The equation of state of the t–J–V model on the chain

Spin-½ electrons move on an infinite one-dimensional lattice, and the operators c are projected so that no site is doubly occupied. The bonds are j–(j+1). Each site has two bonds.

  H = Σ_bonds [−t T_ij + V n_i n_j + J(S_i·S_j − (1/4) n_i n_j)],

with T_ij = Σ_σ (c†_iσ c_jσ + h.c.), n_i = n_i↑ + n_i↓ and S_i the spin at i. Here t = 1, V = 1 and J = 0.4. Let e(n) be the ground-state energy per site at n electrons per site. What do bounds on it prove about the chemical potential, the charge gap at n = 1/2 and phase separation?

Bounds are rounded outwards (lower ones down, upper ones up), the lines' intercepts down and trial values Φ up; a tiny safety margin can shift even round values. Percentages come from the printed numbers.

Lower bounds come from Anderson's argument. In a symmetry-averaged state equivalent terms have equal means, so one cell of H − μ Σ n_i has the same mean as any cluster operator h with the same total coefficient for each type of term. That mean is at least the lowest level of h over all particle numbers. The coefficients are optimized on the sites 0 1 2 3 4, and then on 0 1 2 3 4 5 6 7 8 9, there with T_ij and S_i·S_j allowed on further pairs, in 10 s a point. Upper bounds are from matrix-product states of bond dimension up to 56. The gap between the two is given relative to the energy that the upper bound gains over uncorrelated sites, filled at random.

At n = 1/2, with sites numbered from 1 as listed, the coefficients on five sites, at μ = 0.71, round to
  h = −0.33(T_12 + T_45)/2 − 0.67(T_23 + T_34)/2 + 0.24(S_1·S_2 + S_4·S_5)/2 + 0.16(S_2·S_3 + S_3·S_4)/2 + 0.39(n_1 n_2 + n_4 n_5)/2 + 0.51(n_2 n_3 + n_3 n_4)/2 − 0.14(n_1 + n_5)/2 − 0.35(n_2 + n_4)/2 − 0.22 n_3.
With 0, 1, 2, … electrons the lowest levels are about 0.00, −0.69, −0.934, −0.934, −0.73, −0.01. The proved minimum gives e ≥ −0.9342 + 0.71 × 0.5 = −0.5792. A separate certificate, not shown, has less rounded coefficients, and its own minimum over all particle numbers gives −0.5791.

The table's other lower bounds, including all those on 10 sites, come from separate certificates that are not shown. Unless stated otherwise, what follows uses the better lower bound in each row. Each certificate holds at every density, as a line of slope μ below e(n).
n | lower bound, 5 sites | lower bound, 10 sites | upper bound | uncorrelated sites | gap | the better bound's line
1/5 | −0.4001 | −0.3786 | −0.3713 | 0.0360 | 1.8% | −0.0448 − 1.669n
1/4 | −0.4684 | −0.4499 | −0.4431 | 0.0563 | 1.4% | −0.1169 − 1.332n
1/3 | −0.5628 | −0.5392 | −0.5295 | 0.1000 | 1.5% | −0.2912 − 0.744n
1/2 | −0.5791 | −0.5509 | −0.5366 | 0.2250 | 1.9% | −0.9279 + 0.754n
2/3 | −0.3295 | −0.3020 | −0.2905 | 0.4000 | 1.7% | −1.7527 + 2.176n
3/4 | −0.1197 | −0.0931 | −0.0837 | 0.5063 | 1.6% | −2.1706 + 2.77n
4/5 | 0.0186 | 0.0505 | 0.0607 | 0.5760 | 2.0% | −2.4191 + 3.087n
Exactly, e(0) = 0.

Since e is convex, its slopes on either side of n lie between those of any chords to a lower and a higher density. The best chords give:
  n = 1/5: μ ≥ (−0.3786 − 0)/0.2 ≥ −1.90 and μ ≤ (−0.4431 + 0.3786)/0.05 ≤ −1.29
  n = 1/4: μ ≥ (−0.4499 + 0.3713)/0.05 ≥ −1.58 and μ ≤ (−0.5295 + 0.4499)/(1/12) ≤ −0.95
  n = 1/3: μ ≥ (−0.5392 + 0.4431)/(1/12) ≥ −1.16 and μ ≤ (−0.5366 + 0.5392)/(1/6) ≤ 0.02
  n = 1/2: μ ≥ (−0.5509 + 0.5295)/(1/6) ≥ −0.13 and μ ≤ (−0.2905 + 0.5509)/(1/6) ≤ 1.57
  n = 2/3: μ ≥ (−0.3020 + 0.5366)/(1/6) ≥ 1.40 and μ ≤ (−0.0837 + 0.3020)/(1/12) ≤ 2.62
  n = 3/4: μ ≥ (−0.0931 + 0.2905)/(1/12) ≥ 2.36 and μ ≤ (0.0607 + 0.0931)/0.05 ≤ 3.08
  n = 4/5: μ ≥ (0.0505 + 0.0837)/0.05 ≥ 2.68
The charge gap at n = 1/2, the jump of the slope, is at most 1.57 + 0.13 = 1.7. Chords cannot show that it is positive.

If two densities coexist, e is linear between them. That rules out these pairs, and any that enclose them:
  0 and 1/4: mixed with weights 1/5 and 4/5, they have energy at least −0.3600, but e(1/5) ≤ −0.3713;
  1/5 and 1/3: mixed with weights 5/8 and 3/8, they have energy at least −0.4389, but e(1/4) ≤ −0.4431;
  1/4 and 1/2: mixed with weights 2/3 and 1/3, they have energy at least −0.4836, but e(1/3) ≤ −0.5295;
  1/3 and 2/3: mixed with weights 1/2 and 1/2, they have energy at least −0.4206, but e(1/2) ≤ −0.5366;
  1/2 and 3/4: mixed with weights 1/3 and 2/3, they have energy at least −0.2457, but e(2/3) ≤ −0.2905;
  2/3 and 4/5: mixed with weights 3/8 and 5/8, they have energy at least −0.0817, but e(3/4) ≤ −0.0837.

At a given μ the density minimizes e − μn. A line a + sn and a trial value Φ of e − μn then require a + (s − μ)n ≤ Φ.
  At μ = −0.5 the state with n = 1/3 reaches −0.3628, so n ≥ (−0.3628 + 0.1169)/(−1.332 + 0.5) ≥ 0.29 and n ≤ (−0.3628 + 0.9279)/(0.754 + 0.5) ≤ 0.46.
  At μ = 0 the state with n = 1/2 reaches −0.5366, so n ≥ (−0.5366 + 0.2912)/(−0.744) ≥ 0.32 and n ≤ (−0.5366 + 0.9279)/0.754 ≤ 0.52.
  At μ = 1 the state with n = 1/2 reaches −1.0366, so n ≥ (−1.0366 + 0.9279)/(0.754 − 1) ≥ 0.44 and n ≤ (−1.0366 + 1.7527)/(2.176 − 1) ≤ 0.61.
  At μ = 2 the state with n = 2/3 reaches −1.6238, so n ≥ (−1.6238 + 0.9279)/(0.754 − 2) ≥ 0.55 and n ≤ (−1.6238 + 2.1706)/(2.77 − 2) ≤ 0.72.